Exact dimer ground states of a spin-(½, ½, 3/2) chain with one dimer and a lone spin per cell

Each cell n ∈ ℤ has spins aₙ, bₙ and cₙ of lengths ½, ½ and 3/2 (ħ = 1), in that order. With Tₙ = aₙ + bₙ,

H = D + λV, D = Σₙ 0.5 Tₙ², V = Σₙ [bₙ·Tₙ₊₁ + cₙ·Tₙ₊₁ + cₙ·Tₙ + aₙ₊₁·Tₙ].

Singlets on these dimers have energy 0. Bracket the range −λ₋ ≤ λ ≤ λ₊ in which no state is lower.

Bounds are rounded outwards (lower ones down, upper ones up), but values after ≈ are rounded to the nearest. Percentages come from the printed bounds.

If C is a spin, or a sum of spins, outside a dimer of total spin T, and has length at most ℓ, then −r T²/2 ≤ C·T ≤ ℓ T²/2, with r = 1 for ℓ = ½ and ℓ + 1 otherwise, the triplet being the worst case. H ≥ 0 as long as each dimer's term in D pays for its terms in λV.

For λ > 0, the terms of V, grouped by dimer, obey (bₙ₋₁ + cₙ₋₁ + cₙ + aₙ₊₁)·Tₙ ≥ −5 Tₙ²/2, so λ₊ ≥ 1/5.

Any state with ⟨λV⟩ < 0 wins once |λ| > ⟨D⟩/|⟨V⟩|. Trial states that gained little or nothing are left out. As a product state that repeats every two cells, couple a₁ with b₁ to a singlet, so that ⟨a₁·b₁⟩ = −3/4; couple c₁ with a₂ to total spin 1, pointing up, so that ⟨c₁·a₂⟩ = −5/4, ⟨cᶻ₁⟩ = 5/4 and ⟨aᶻ₂⟩ = −1/4; likewise c₂ with b₂, pointing up. Per cell this has ⟨D⟩ = 13/32 and ⟨V⟩ = −25/16, so λ₊ ≤ 13/50 ≈ 0.2600. The best state of a finite run, with singlets and unpolarized lone spins elsewhere, gives λ₊ ≤ 1/4 on c₁…c₂ (total spin 2), 0.2419 on a₁…c₂ (2), 0.2342 on c₁…c₃ (7/2) and 0.2304 on a₁…c₃ (7/2). Matrix-product states of bond dimension χ give λ₊ ≤ 0.2911/1.2927 ≤ 0.2252 (χ = 8) and 0.20771/0.93083 ≤ 0.2232 (χ = 16). Sharing each term among its copies in a cluster, equally or optimally, gives these lower bounds on λ₊:

best cluster tried of each length | equal shares | optimized | short of 0.2232 by | time
a₁…b₂ | 0.170 | 0.170 | 24% | 0.03 s
b₁…a₃ | 0.1999 | 0.1999 | 10% | 0.03 s
a₁…a₃ | 0.145 | 0.200 | 10% | 0.06 s
b₁…c₃ | 0.199 | 0.208 | 6.8% | 0.2 s
b₁…a₄ | 0.210 | 0.211 | 5.5% | 0.8 s
a₁…a₄ | 0.172 | 0.211 | 5.5% | 8 s

So 0.211 ≤ λ₊ ≤ 0.2232. The lower bound comes from the row b₁…a₄, and the upper from the state with χ = 16, by separate certificates that are not printed.

For λ < 0, the terms of −V, grouped by dimer, obey −(bₙ₋₁ + cₙ₋₁ + cₙ + aₙ₊₁)·Tₙ ≥ −4 Tₙ²/2, so λ₋ ≥ 1/4.

As a product state that repeats every cell, point a₁, b₁, c₁ up. Per cell this has ⟨D⟩ = 1 and ⟨V⟩ = 4, so λ₋ ≤ 1/4. So λ₋ = 1/4 exactly.